Sum-rule bounds on the Van Vleck susceptibility of GeH₃⁺

GeH₃⁺ is trigonal planar, in the yz plane with one bond along z. It has Ge–H = 1.53 Å. Ĥ is the Coulomb Hamiltonian of 6 electrons (28 more are frozen) in 6 orbitals: 5a₁′² 4e′⁴ of Hartree–Fock (RHF) in aug-cc-pVDZ, and the 3 virtual combinations spanning their coupled response to a magnetic field along z. Its rounded integrals define a finite-basis problem, not the continuum one. Energies are in Eh, with totals counted from E(RHF) = −2076.763 Eh. The Fock levels are 5a₁′ −0.986 (64% on Ge), 4e′ −0.750 (55% on H), v₁ −0.201 (100% on Ge), v₂ 0.041 and v₃ 0.898. Percentages are uncertified weights of orbitals on sets of like atoms and, below, of vectors in excitations i → a of the RHF determinant (only the largest are listed).

ψ is the lowest of 52 ¹A₁ states (in C₂v). An excited state n, at ω above it, has strength s = |⟨n|L_z|ψ⟩|², with the electrons' angular momentum taken about the centre of nuclear charge. Bound ξ_zz = ½Σs/ω in atomic units, from the sums m_k = Σsωᵏ, which are expectation values in ψ, and a sharp floor under ω. Bounds are rounded outwards. Widths are taken from the printed bounds; other table entries, intermediate steps and diagnostics use unrounded values.

L_z takes ψ into 43 excited ¹A₂ states, as 67% 4e′ → v₁, 9.5% 4e′ → v₃ and 9.4% 5a₁′ → v₃. The lowest (99% 4e′ → v₁) has ω ≥ Δ = 0.274. Both ψ and Δ come from an untimed diagonalization, and are then verified. The sums are m₀ = 3.60741, m₁ = 1.90565, m₂ = 1.77864 and m₃ = 2.30038. Putting every ω at Δ gives Unsöld's ξ_zz ≤ ½m₀/Δ = 1.8037/0.274 ≈ 6.59. The mean is a₁ = m₁/m₀ = 0.52826, so by convexity ξ_zz ≥ 1.8037/0.52826 ≈ 3.41. With the variance b₁² = m₂/m₀ − a₁² ≈ 0.21399, the worst case is a 2×2 matrix with elements a₁, b₁ and a* that has one level at Δ. That needs a* = 0.274 + 0.21399/(0.52826 − 0.274) ≈ 1.116, so ξ_zz ≤ 1.8037/(0.52826 − 0.21399/1.116) < 5.37. From m₃ the true element is a₂ ≈ 1.234, and 1.8037/(0.52826 − 0.21399/1.234) ≈ 5.08 is a lower bound again. In general the sums through m_2k fix k Lanczos steps, and ξ_zz = ½m₀/(a₁ − b₁²/(a₂ − b₂²/…)). As the derivatives of 1/ω alternate in sign, this is too low when cut off after a_k (Gauss), and too high when closed by the a* that puts a pole at Δ (Radau):
k | a_k | b_k | a* | ξ_zz ≥ | ≤ | width/middle
1 | 0.5283 | 0.4626 | 1.116 | 3.41 | 5.37 | 45%
2 | 1.234 | 0.2406 | 0.7610 | 5.08 | 5.26 | 3.5%
3 | 0.9508 | 0.4219 | 1.212 | 5.214 | 5.241 | 0.52%
4 | 1.655 | 0.8559 | 1.927 | 5.2325 | 5.2391 | 0.13%
5 | 2.810 | 0.7296 | 0.8771 | 5.2365 | 5.2381 | 0.031%

The 5 steps take 0.5 ms. At k = 2, Gauss puts the rounded strengths 2.898 at 0.299 and 0.709 at 1.463, and Radau 2.622 at 0.274, 0.394 at 0.725 and 0.591 at 1.525. The uncertified spectrum's main lines are 2.60 at 0.275 (99% 4e′ → v₁), 0.211 at 0.560 (99% 4e′ → v₂) and 0.401 at 1.411 (97% 4e′ → v₃). Radau's pole at Δ gives 91% of its bound, and the real level 90% of ξ_zz. The upper side has 7.7% of the unrounded slack.

For comparison, coupled Hartree–Fock with all electrons and all of aug-cc-pVDZ gives ξ_zz = 5.55 (uncertified). Adding the diamagnetic term −¼⟨Σ(x² + y²)⟩ = −8.45351 of all electrons to the last row puts the magnetizability along z, in this space and about this origin, in [−3.218, −3.215].

Changing Ge–H from 1.53 Å, with new orbitals:
Ge–H | Δ | m₀ | a₁ | b₁ | ξ_zz at k = 1 | at k = 5
1.30 Å | 0.304 | 3.343 | 0.5669 | 0.502 | [2.94, 4.55] | [4.4531, 4.4542]
1.80 Å | 0.237 | 3.865 | 0.4845 | 0.437 | [3.98, 6.55] | [6.3688, 6.3715]
2.10 Å | 0.202 | 4.116 | 0.4436 | 0.422 | [4.63, 8.11] | [7.8442, 7.8482]
2.40 Å | 0.173 | 4.407 | 0.4159 | 0.417 | [5.29, 10.01] | [9.5751, 9.5843]

So ξ_zz rises at each step from 1.30 Å to 2.40 Å.